Casimir bounds for Gd₆Cr₄ as a three-armed dendrimer

Sites 1, 2, 3, 4 are Cr³⁺ (s = 3/2); sites 5…10 are Gd³⁺ (s = 7/2). H = Σ J Sᵢ·Sⱼ over 9 bonds (model values, cm⁻¹):
J = 20 on 1–2, 1–3, 1–4
J = 2 on 2–5, 2–6, 3–7, 3–8, 4–9, 4–10
Bound E₀, the lowest of its 6.7×10⁷ energies, by splitting H into solvable pieces.

Bounds are rounded outwards (lower ones down, upper ones up). Gaps, the slack and its shares come from the printed numbers.

If H is a sum of pieces, E₀ is at least the sum of their lowest eigenvalues. S(A) sums the spins on the sites A, so S(A)² = Σ s(s+1) + 2Σ Sᵢ·Sⱼ. Two such spins of sizes a and b, coupled to c (written a ⊗ b → c), have S(A)·S(B) = [c(c+1) − a(a+1) − b(b+1)]/2. Images are under the 48 symmetries generated by (9 10), (7 8), (3 4)(7 9)(8 10), (5 6) and (2 3)(5 7)(6 8).

Minimizing each bond, E₀ ≥ −3×20×(3/2)×(3/2 + 1) − 6×2×(3/2)×(7/2 + 1) = −306. That would need S₁·S(2,3,4) = −3×3.75 = −11.25, below its minimum −8.25.

A star is a site with some of its neighbours. A linear program shares the couplings among stars:
  18 S₁·S(2,3,4) ≥ −18×(3/2)×(9/2 + 1) = −148.5
  2 S₂·S(1,5,6) ≥ −2×(3/2)×(17/2 + 1) = −28.5; likewise S₃·S(1,7,8) and S₄·S(1,9,10)
Pairs in several pieces get their full J: 18 + 2 = 20 on 1–2 (and pairs equivalent by symmetry). So E₀ ≥ −148.5 − 3×28.5 = −234.

Any state's mean energy bounds E₀ from above. A collinear state with 2, 3, 4 down satisfies every bond and gives −3×45 − 6×10.5 = −198. In a coupled state Sᵢ acts as gᵢS(A) (projection theorem), with g = 1 at first. Joining A to B adds the energy K times the product S(A)·S(B), where K = Σ J gᵢgⱼ over the bonds between them:
  Align S(2,3,4) to 9/2: g = 1/3.
  Align S(5…10) to 21: g = 1/6.
  S₁ with S(2,3,4), 3/2 ⊗ 9/2 → 3: product (12 − 3.75 − 24.75)/2 = −8.25, K = 3×20×(1/3) = 20, energy −165; g scales by (3.75 − 8.25)/12 = −3/8 and 11/8.
  S(1,2,3,4) with S(5…10), 3 ⊗ 21 → 18: product (342 − 12 − 462)/2 = −66, K = 6×2×(1/6)×(11/24) = 11/12, energy −60.5.
So E₀ ≤ −165 − 60.5 = −225.5, with S = 18.

method | certified E₀ | relative gap to −228.00
9 bonds | ≥ −306.00 | 34%
+ 16 stars | ≥ −234.00 | 2.6%
+ mixtures of S(A)², S(B)², S(A)·S(B) (0.3 s) | ≥ −234.00 | 2.6%
SDP, ⟨O†O⟩ ≥ 0 for O linear in the spins (7 moments, <0.1 s) | ≥ −317.23 | 39%
SDP, O quadratic (86 moments, <0.1 s) | ≥ −228.39 | 0.17%
collinear | ≤ −198.00 | 13%
coupled | ≤ −225.50 | 1.1%
matrix-product state (39 multiplets kept, S = 18, 1 s) | ≤ −228.00 | 0

Uncertified ⟨Sᵢ·Sⱼ⟩, averaged over images, in the matrix-product state (coupled state in brackets): −2.72 (−2.75) on 1–2, −5.40 (−5.04) on 2–5. The last split's slack, −228 + 234 = 6, divides among its pieces by how far their means in that state (from unrounded correlations) exceed their minima:
piece | mean | minimum | share with images
2 S₂·S(1,5,6) | −27.05 | −28.5 | 73%
18 S₁·S(2,3,4) | −146.85 | −148.5 | 28%
Rounding makes the shares total 101%.